Adsorbed layer on the checkerboard lattice, with V₁, V₂ and Y

The infinite checkerboard lattice consists of the integer points (x, y) with x + y odd, with metric R² = x² + y². Only symmetries that also keep the grid of points with x and y both even count. Each site has an occupation n = 0 or 1, and H = Σ V nᵢnⱼ + Σ Y nᵢnⱼnₖnₗ, counting each pair once, with couplings labelled by symmetry class. The particles model adatoms on the bridge sites of an fcc(100) face, ignoring any lower symmetry of the substrate. Y acts on every image of the square (1,0), (0,1), (2,1), (1,2) (1/2 per site).

class | R² | example | pairs per site
1 | 2 | (1,0) to (0,1) | 2
2 | 4 | (−1,0) to (1,0) | 1

Bound the least energy per site E₀ at each coverage θ from 0 to 1, for (V₁, V₂, Y) = (6, 3, 2), (4, 3, −1), (20, 21, 7), (3, −3, 1) and (2, −2, −1).

With spatial averages θ = ⟨n⟩, P = ⟨nᵢnⱼ⟩ and U = ⟨nᵢnⱼnₖnₗ⟩, the energy per site is E = 2V₁P₁ + V₂P₂ + (1/2)YU. An inequality that holds in every state of a small cluster can be averaged over all the cluster's symmetry images. That makes it a linear constraint on these moments in any configuration, periodic or not. Below, a, b, c, … are the values on a cluster's sites, in order, and brackets give the classes of their pairs. Coexisting domains of two structures attain the chord between their points (θ, E). Kanamori's method proves a chord to be E₀ by writing E minus the chord as a sum of nonnegative terms.

For (6, 3, 2), E = 12P₁ + 3P₂ + U. A search of periodic cells suggests these structures, with moments (θ, P₁, P₂, U):
I: the empty lattice; (0, 0, 0, 0); E = 0
II: particles only at (0,1), with periods (2,2), (2,−2) (4-site √2×√2 cell); (1/4, 0, 0, 0); E = 0
III: particles only where x ≡ 0 mod 2 (2-site cell); (1/2, 0, 1/2, 0); E = 3/2
IV: vacancies only at (0,1), with periods (2,2), (2,−2) (4-site √2×√2 cell); (3/4, 1/2, 1/2, 0); E = 15/2
V: the full lattice; (1, 1, 1, 1); E = 16

Chord I–II is exact, as E = 12P₁ + 3P₂ + U ≥ 0.
On the square a (0,−1), b (−1,0), c (1,0), d (0,1) [ab, ac, bd, cd in class 1; ad, bc in 2], the integer N = a+b+c+d has ⟨N⟩ = 4θ and ⟨N²⟩ = 4θ + 8P₁ + 4P₂, so (N−1)(N−2) ≥ 0 gives L₁ = 1 − 4θ + 4P₁ + 2P₂ ≥ 0.
Chord II–III is exact, as E − (6θ − 3/2) = (3/2)L₁ + 6P₁ + U ≥ 0.
On (1,0), (0,1) [in class 1], L₂ = ⟨(1−a)(1−b)⟩ = 1 − 2θ + P₁ ≥ 0.
On the sites of L₁, N = a+b+c+d has ⟨N⟩ = 4θ and ⟨N²⟩ = 4θ + 8P₁ + 4P₂, so (N−2)(N−3) ≥ 0 gives L₃ = 3 − 8θ + 4P₁ + 2P₂ ≥ 0.
Chord III–IV is exact, as E − (24θ − 21/2) = 6L₂ + (3/2)L₃ + U ≥ 0.
On (−1,0), (1,0) [in class 2], L₄ = ⟨(1−a)(1−b)⟩ = 1 − 2θ + P₂ ≥ 0.
On the square a (1,0), b (0,1), c (2,1), d (1,2), add these lines, whose means follow the arrows:
  2(a + b + c + d) → 8θ
  −3(ab + ac + bd + cd) → −12P₁
  4abcd → 4U
Over 2⁴ states the least sum is 0, so L₅ = 2θ − 3P₁ + U ≥ 0.
Chord IV–V is exact, as E − (34θ − 18) = 15L₂ + 3L₄ + L₅ ≥ 0.

So at chemical potential μ the ground state has θ = 1/4 for 0 < μ < 6, θ = 1/2 for 6 < μ < 24 and θ = 3/4 for 24 < μ < 34. A linear program at fixed θ also bounds E₀, starting from the range that the one-site moment leaves each term alone (Fréchet's inequalities). The table gives its bound at the θ of II, III and IV as larger clusters are admitted, and the worst gap there, relative to the 37/16 by which III beats a random arrangement with the same θ, which has E = 61/16.

θ | 1/4 | 1/2 | 3/4 | gap
each term alone (Fréchet) | 0 | 0 | 15/2 | 65%
plus L on ≤ 4 sites | 0 | 3/2 | 15/2 | 0

For (4, 3, −1), E = 8P₁ + 3P₂ − (1/2)U. The candidates are:
I: θ = 0, E = 0
II: θ = 1/4, E = 0
III: θ = 1/2, E = 3/2
VI: vacancies only where y ≡ 1 mod 4 (4-site cell); (3/4, 1/2, 1/2, 1/2); E = 21/4
V: θ = 1, E = 21/2

On the sites of L₅, add:
  ab + ac + bd + cd → 4P₁
  −4abcd → −4U
Over 2⁴ states the least sum is 0, so L₆ = P₁ − U ≥ 0.
Chord I–II is exact, as E = (1/2)L₆ + (15/2)P₁ + 3P₂ ≥ 0.
Chord II–III is exact, as E − (6θ − 3/2) = (3/2)L₁ + (1/2)L₆ + (3/2)P₁ ≥ 0.
Chord III–VI is exact, as E − (15θ − 6) = (3/2)L₂ + (3/2)L₃ + (1/2)L₆ ≥ 0.
Chord VI–V is exact, as E − (21θ − 21/2) = (15/2)L₂ + 3L₄ + (1/2)L₆ ≥ 0.
So θ = 1/4 for 0 < μ < 6, θ = 1/2 for 6 < μ < 15 and θ = 3/4 for 15 < μ < 21. At θ = 1/2 the linear program's bound, with Fréchet's inequalities always kept, drops from 3/2 to 5/4 without L₆. No other single L matters there.

For (20, 21, 7), E = 40P₁ + 21P₂ + (7/2)U. The candidates are:
I: θ = 0, E = 0
II: θ = 1/4, E = 0
VII: particles only where x − y ≡ 1 mod 4 (4-site √2×√2 cell); (1/2, 1/4, 0, 0); E = 10
IV: θ = 3/4, E = 61/2
V: θ = 1, E = 129/2

Chord I–II is exact, as E = 40P₁ + 21P₂ + (7/2)U ≥ 0.
Chord II–VII is exact, as E − (40θ − 10) = 10L₁ + P₂ + (7/2)U ≥ 0.
Chord VII–IV is exact, as E − (82θ − 31) = 10L₃ + L₄ + (7/2)U ≥ 0.
Chord IV–V is exact, as E − (136θ − 143/2) = (101/2)L₂ + 21L₄ + (7/2)L₅ ≥ 0.
So θ = 1/4 for 0 < μ < 40, θ = 1/2 for 40 < μ < 82 and θ = 3/4 for 82 < μ < 136.

For (3, −3, 1), E = 6P₁ − 3P₂ + (1/2)U. The candidates are:
I: θ = 0, E = 0
III: θ = 1/2, E = −3/2
VIII: vacancies only where y ≡ 0 mod 4 (4-site cell); (3/4, 1/2, 3/4, 0); E = 3/4
V: θ = 1, E = 7/2

On the sites of L₄, L₇ = ⟨b(1−a)⟩ = θ − P₂ ≥ 0.
Chord I–III is exact, as E + 3θ = 3L₇ + 6P₁ + (1/2)U ≥ 0.
Chord III–VIII is exact, as E − (9θ − 6) = 6L₂ + 3L₇ + (1/2)U ≥ 0.
Chord VIII–V is exact, as E − (11θ − 15/2) = (15/2)L₂ + (1/2)L₅ + 3L₇ ≥ 0.
So θ = 1/2 for −3 < μ < 9 and θ = 3/4 for 9 < μ < 11.

For (2, −2, −1), E = 4P₁ − 2P₂ − (1/2)U. The candidates are:
I: θ = 0, E = 0
III: θ = 1/2, E = −1
V: θ = 1, E = 3/2

Chord I–III is exact, as E + 2θ = (1/2)L₆ + 2L₇ + (7/2)P₁ ≥ 0.
Chord III–V is exact, as E − (5θ − 7/2) = (7/2)L₂ + (1/2)L₆ + 2L₇ ≥ 0.
So θ = 1/2 for −2 < μ < 5. At θ = 1/2 the linear program's bound drops from −1 to −5/4 without L₆. No other single L matters there.

The searches whose results were kept took 0.4 s.